Consistent marginals for the spin-1 XX chain with single-ion anisotropy and a field along z

Each site n ∈ ℤ has a spin Sₙ of length 1 (ħ = 1), and

H = Σₙ [SˣₙSˣₙ₊₁ + SʸₙSʸₙ₊₁ − 0.25 (Sᶻₙ)² − Sᶻₙ].

Bound the ground-state energy per site, e, by requiring a cluster's density matrix to look translation invariant.

Gaps and percentages come from the printed, rounded numbers.

On S₁S₂S₃, sharing each term equally among its copies gives

K = (1/2) (Sˣ₁Sˣ₂ + Sʸ₁Sʸ₂ + Sˣ₂Sˣ₃ + Sʸ₂Sʸ₃) − (1/12) [(Sᶻ₁)² + (Sᶻ₂)² + (Sᶻ₃)²] − (1/3) (Sᶻ₁ + Sᶻ₂ + Sᶻ₃),

whose translates add up to H. The lowest sectors of K begin at −1.340 for total Sᶻ = 0 (7 states), −1.5890 for 1 (6) and −1.540 for 2 (3). The lowest is a root of 1728λ³ + 2448λ² − 1020λ − 869. So e ≥ −1.5890 (bounds are verified and rounded outwards). Averaged over translations, the true state has the same reduced density matrix (marginal) on S₁S₂ and S₂S₃, and minimizing ⟨K⟩ under that condition raises the bound to −1.5454. To see what matters, each row below requires one more operator to have the same mean on all its copies in the cluster. Each was picked for its gain and simplicity, from up to 13 tried at that step.

operator | copies' means in the previous optimal density matrix | e ≥ | part of the full gain so far
Sᶻₙ | 0.47, 0.06, 0.47 | −1.5475 | 95%
(Sᶻₙ)² | 0.525, 0.563, 0.525 | −1.5454 | 100%

The multipliers of these conditions add terms that cancel between translates. Rounded, they give the certificate

K′ = 0.5 (Sˣ₁Sˣ₂ + Sʸ₁Sʸ₂) + 0.5 (Sˣ₂Sˣ₃ + Sʸ₂Sʸ₃) − 0.1 (Sᶻ₁)² − 0.05 (Sᶻ₂)² − 0.1 (Sᶻ₃)² − 0.2 Sᶻ₁ − 0.6 Sᶻ₂ − 0.2 Sᶻ₃.

On |1, 1, −1⟩, |1, 0, 0⟩, |1, −1, 1⟩, |0, 1, 0⟩, |0, 0, 1⟩, |−1, 1, 1⟩ the matrix is [[−0.85, 0.5, 0, 0, 0, 0], [0.5, −0.3, 0.5, 0.5, 0, 0], [0, 0.5, −0.05, 0, 0.5, 0], [0, 0.5, 0, −0.65, 0.5, 0], [0, 0, 0.5, 0.5, −0.3, 0.5], [0, 0, 0, 0, 0.5, −0.85]]. The lowest sectors of K′ begin at −1.405 for total Sᶻ = 0, −1.54831 for 1 and −1.503 for 2. So e ≥ −1.5484. The last row's −1.5454 uses the multipliers before rounding, in a separate certificate.

On S₁…S₄, equal shares give −1.5622, and equal marginals on S₁S₂S₃ and S₂S₃S₄ give −1.5144.

operator | copies' means in the previous optimal density matrix | e ≥ | part of the full gain so far
Sᶻₙ | 0.68, 0.32, 0.32, 0.68 | −1.5196 | 89%
(Sₙ·Sₙ₊₁)² | 1.52, 1.68, 1.52 | −1.5144 | 100%

Rounded, the multipliers of these conditions give

K″ = 0.33 (Sˣ₁Sˣ₂ + Sʸ₁Sʸ₂) + 0.34 (Sˣ₂Sˣ₃ + Sʸ₂Sʸ₃) + 0.33 (Sˣ₃Sˣ₄ + Sʸ₃Sʸ₄) − 0.06 (Sᶻ₁)² − 0.065 (Sᶻ₂)² − 0.065 (Sᶻ₃)² − 0.06 (Sᶻ₄)² − 0.18 Sᶻ₁ − 0.32 Sᶻ₂ − 0.32 Sᶻ₃ − 0.18 Sᶻ₄ − 0.03 (S₁·S₂)² + 0.06 (S₂·S₃)² − 0.03 (S₃·S₄)².

The lowest sectors of K″ begin at −1.510 for total Sᶻ = 1, −1.51444 for 2 and −1.452 for 3. So e ≥ −1.5145. The last row's −1.5144 uses the multipliers before rounding, in a separate certificate.

Matrix-product states of bond dimension χ give e ≤ −1.466 (χ = 2), −1.471 (χ = 4) and −1.472 (χ = 8 to 32). The best product state found has −1.4126, so the correlation energy is about 0.0594. The table's three lower bounds impose no condition, equal means for the terms of H, and equal marginals. The gap from the third to −1.472 is given relative to the correlation energy.

cluster | states | no condition | terms of H | marginals | gap | time
S₁S₂ | 9 | −1.625 | −1.625 | −1.625 | 258% | 0.4 s
S₁S₂S₃ | 27 | −1.5890 | −1.5454 | −1.5454 | 124% | 0.06 s
S₁…S₄ | 81 | −1.5622 | −1.5144 | −1.5144 | 71% | 0.09 s
S₁…S₅ | 243 | −1.534 | −1.496 | −1.496 | 40% | 0.5 s

Hence −1.496 ≤ e ≤ −1.472. The lower bound comes from the marginals on S₁…S₅, by a separate certificate that is not printed. On S₁…S₅, operators outside H add nothing to the digits of −1.496.

uncertified mean | optimum on 3 spins | on 5 | trial state
SˣₙSˣₙ₊₁ + SʸₙSʸₙ₊₁ | −1.075 | −0.926 | −0.841
(Sᶻₙ)² | 0.550 | 0.577 | 0.606
Sᶻₙ | 0.333 | 0.425 | 0.480

The optimum has entropy under 0.01 bits on S₁S₂S₃ but 1.39 on S₁S₂, a drop that no translation-invariant state can have. On S₁…S₅ the drop is 0.87 bits.

With coefficient g on O = Sᶻₙ, equal marginals within S₁…S₅ and freshly optimized trial states with χ ≤ 16 give:

g | e ≥ | e ≤ | product state | gap | ⟨O⟩ at the optimum | in the trial state
−0.25 | −1.283 | −1.255 | −1.147 | 26% | 0.118 | 0.111
−0.5 | −1.329 | −1.297 | −1.200 | 33% | 0.200 | 0.227
−1 | −1.496 | −1.472 | −1.4126 | 40% | 0.425 | 0.480
−1.5 | −1.801 | −1.784 | −1.768 | 106% | 0.800 | 0.774
−2 | −2.250001 | −2.249999 | −2.250000 | too little correlation energy | 1.000 | 1.000